Masses 1, 4, 4 and 4 with charges 1, 1, 1 and 3 in a 3D trap, at coupling 0.2

In the 3D continuum (ħ = 1), with no exchange symmetry imposed,
H = p₁²/2 + p₂²/8 + p₃²/8 + p₄²/8 + r₁²/2 + r₂²/2 + r₃²/2 + 3r₄²/2 + 0.2/r₁₂ + 0.2/r₁₃ + 0.6/r₁₄ + 0.2/r₂₃ + 0.6/r₂₄ + 0.6/r₃₄.
Bound the lowest energy E.

Final and intermediate bounds are rounded outwards (lower ones down, upper ones up), with their coefficients rounded in the safe direction. Gaps come from the printed bounds.

1. No repulsion. Dropping the positive repulsion leaves independent oscillators, so E ≥ (3/2)(1 + 1/2 + 1/2 + √3/2) ≥ 4.299.

2. Tangents. By convexity in r², g/r ≥ 3g/(2d) − gr²/(2d³):
d = 1.7: 0.2/r₁₂ ≥ 0.1764 − 0.041r₁₂²/2
d = 1.7: 0.2/r₁₃ ≥ 0.1764 − 0.041r₁₃²/2
d = 1.5: 0.6/r₁₄ ≥ 0.6 − 0.178r₁₄²/2
d = 1.4: 0.2/r₂₃ ≥ 0.2142 − 0.073r₂₃²/2
d = 1.3: 0.6/r₂₄ ≥ 0.6923 − 0.274r₂₄²/2
d = 1.3: 0.6/r₃₄ ≥ 0.6923 − 0.274r₃₄²/2
The potential is then at least 2.5516 + Σ Kᵢⱼrᵢ·rⱼ/2, with K = [0.74, 0.041, 0.041, 0.178; 0.041, 0.612, 0.073, 0.274; 0.041, 0.073, 0.612, 0.274; 0.178, 0.274, 0.274, 2.274].

3. A sum of squares. For symmetric B and the mass matrix M, Σ ‖(∇ⱼ + (Br)ⱼ)ψ‖²/(2mⱼ) ≥ 0 says that the kinetic energy plus r·BM⁻¹Br/2 is at least (3/2)Σ Bᵢᵢ/mᵢ. B = [0.85, 0.03, 0.03, 0.11; 0.03, 1.52, 0.08, 0.24; 0.03, 0.08, 1.52, 0.24; 0.11, 0.24, 0.24, 2.98] leaves
K − BM⁻¹B = [0.014025, −0.0031, −0.0031, −0.00105; −0.0031, 0.0175, −0.0031, −0.0041; −0.0031, −0.0031, 0.0175, −0.0041; −0.00105, −0.0041, −0.0041, 0.013],
which is diagonally dominant, hence nonnegative. Dropping it, E ≥ 2.5516 + (3/2)(0.85 + 1.52/4 + 1.52/4 + 2.98/4) ≥ 6.084.

4. A Gaussian trial state. In exp(−r·Cr/20), ⟨pᵢ²⟩ = 0.15Cᵢᵢ, and each Cartesian component has the covariance 5C⁻¹. A component of rᵢⱼ has the variance σ² = 5(C⁻¹ᵢᵢ + C⁻¹ⱼⱼ − 2C⁻¹ᵢⱼ), and ⟨1/rᵢⱼ⟩ = √(2/π)/σ. Take C = [8, 0, 0, 1; 0, 14, 1, 3; 0, 1, 14, 3; 1, 3, 3, 29], whose leading minors are 8, 112, 1560, 43173, with C⁻¹ = [5421, 39, 39, −195; 39, 3162, −159, −312; 39, −159, 3162, −312; −195, −312, −312, 1560]/43173.
Kinetic energy: 0.075(8 + 14/4 + 14/4 + 29/4) ≤ 1.6688
Trap: (15/2)(5421 + 3162 + 3162 + 3·1560)/43173 ≤ 2.8534
Repulsion: √(17269.2/π)·(0.2/√8505 + 0.2/√8505 + 0.6/√7371 + 0.2/√6642 + 0.6/√5346 + 0.6/√5346) ≤ 2.2385
So E ≤ 1.6688 + 2.8534 + 2.2385 ≤ 6.761.

Result: 6.084 ≤ E ≤ 6.761. The gap is 27.5% of the trial energy's rise above step 1, 2.462.

Second case. With no exchange symmetry imposed,
H = p₁²/2 + p₂²/8 + p₃²/8 + p₄²/8 + r₁²/2 + r₂²/2 + r₃²/2 + 3r₄²/2 + 0.5/r₁₂ + 0.5/r₁₃ + 1.5/r₁₄ + 0.5/r₂₃ + 1.5/r₂₄ + 1.5/r₃₄.

1. No repulsion. As in the last case.

2. Tangents. By convexity in r², g/r ≥ 3g/(2d) − gr²/(2d³):
d = 2: 0.5/r₁₂ ≥ 0.375 − 0.063r₁₂²/2
d = 2: 0.5/r₁₃ ≥ 0.375 − 0.063r₁₃²/2
d = 1.7: 1.5/r₁₄ ≥ 1.3235 − 0.306r₁₄²/2
d = 1.7: 0.5/r₂₃ ≥ 0.4411 − 0.102r₂₃²/2
d = 1.5: 1.5/r₂₄ ≥ 1.5 − 0.445r₂₄²/2
d = 1.5: 1.5/r₃₄ ≥ 1.5 − 0.445r₃₄²/2
The potential is then at least 5.5146 + Σ Kᵢⱼrᵢ·rⱼ/2, with K = [0.568, 0.063, 0.063, 0.306; 0.063, 0.39, 0.102, 0.445; 0.063, 0.102, 0.39, 0.445; 0.306, 0.445, 0.445, 1.804].

3. A sum of squares. B = [0.73, 0.04, 0.04, 0.22; 0.04, 1.13, 0.08, 0.46; 0.04, 0.08, 1.13, 0.46; 0.22, 0.46, 0.46, 2.56] leaves
K − BM⁻¹B = [0.0222, −0.0036, −0.0036, −0.0046; −0.0036, 0.014675, 0.0023, 0.00265; −0.0036, 0.0023, 0.014675, 0.00265; −0.0046, 0.00265, 0.00265, 0.0114],
which is diagonally dominant, hence nonnegative. Dropping it, E ≥ 5.5146 + (3/2)(0.73 + 1.13/4 + 1.13/4 + 2.56/4) ≥ 8.417.

4. A Gaussian trial state. Take C = [7, 1, 1, 2; 1, 11, 1, 5; 1, 1, 11, 5; 2, 5, 5, 25], whose leading minors are 7, 76, 820, 16920, with C⁻¹ = [2500, −150, −150, −140; −150, 1701, 9, −330; −150, 9, 1701, −330; −140, −330, −330, 820]/16920.
Kinetic energy: 0.075(7 + 11/4 + 11/4 + 25/4) ≤ 1.4063
Trap: (15/2)(2500 + 1701 + 1701 + 3·820)/16920 ≤ 3.7066
Repulsion: √(6768/π)·(0.5/√4501 + 0.5/√4501 + 1.5/√3600 + 0.5/√3384 + 1.5/√3181 + 1.5/√3181) ≤ 4.7200
So E ≤ 1.4063 + 3.7066 + 4.7200 ≤ 9.833.

Result: 8.417 ≤ E ≤ 9.833. The gap is 25.6% of the trial energy's rise above step 1, 5.534.

Third case. With no exchange symmetry imposed,
H = p₁²/2 + p₂²/8 + p₃²/8 + p₄²/8 + r₁²/2 + r₂²/2 + r₃²/2 + 3r₄²/2 + 1/r₁₂ + 1/r₁₃ + 3/r₁₄ + 1/r₂₃ + 3/r₂₄ + 3/r₃₄.

1. No repulsion. Dropping the positive repulsion leaves independent oscillators, so E ≥ (3/2)(1 + 1/2 + 1/2 + √3/2) ≥ 4.29.

2. Tangents. By convexity in r², g/r ≥ 3g/(2d) − gr²/(2d³):
d = 2: 1/r₁₂ ≥ 0.75 − 0.125r₁₂²/2
d = 2: 1/r₁₃ ≥ 0.75 − 0.125r₁₃²/2
d = 2: 3/r₁₄ ≥ 2.25 − 0.375r₁₄²/2
d = 2: 1/r₂₃ ≥ 0.75 − 0.125r₂₃²/2
d = 1.9: 3/r₂₄ ≥ 2.368 − 0.438r₂₄²/2
d = 1.9: 3/r₃₄ ≥ 2.368 − 0.438r₃₄²/2
The potential is then at least 9.236 + Σ Kᵢⱼrᵢ·rⱼ/2, with K = [0.375, 0.125, 0.125, 0.375; 0.125, 0.312, 0.125, 0.438; 0.125, 0.125, 0.312, 0.438; 0.375, 0.438, 0.438, 1.749].

3. A sum of squares. B = [0.58, 0.11, 0.11, 0.29; 0.11, 0.98, 0.13, 0.45; 0.11, 0.13, 0.98, 0.45; 0.29, 0.45, 0.45, 2.5] leaves
K − BM⁻¹B = [0.011525, −0.00195, −0.00195, 0.0008; −0.00195, 0.00495, −0.001425, −0.000025; −0.00195, −0.001425, 0.00495, −0.000025; 0.0008, −0.000025, −0.000025, 0.00115],
which is diagonally dominant, hence nonnegative. Dropping it, E ≥ 9.236 + (3/2)(0.58 + 0.98/4 + 0.98/4 + 2.5/4) ≥ 11.77.

4. A Gaussian trial state. Take C = [6, 1, 1, 3; 1, 8, 1, 6; 1, 1, 8, 6; 3, 6, 6, 23], whose leading minors are 6, 47, 364, 5285, with C⁻¹ = [945, −35, −35, −105; −35, 829, 74, −231; −35, 74, 829, −231; −105, −231, −231, 364]/5285.
Kinetic energy: 0.075(6 + 8/4 + 8/4 + 23/4) ≤ 1.182
Trap: (15/2)(945 + 829 + 829 + 3·364)/5285 ≤ 5.244
Repulsion: √(2114/π)·(1/√1844 + 1/√1844 + 3/√1519 + 1/√1510 + 3/√1655 + 3/√1655) ≤ 7.699
So E ≤ 1.182 + 5.244 + 7.699 = 113/8 ≤ 14.13.

Result: 11.77 ≤ E ≤ 14.13. The gap is 24.0% of the trial energy's rise above step 1, 9.84.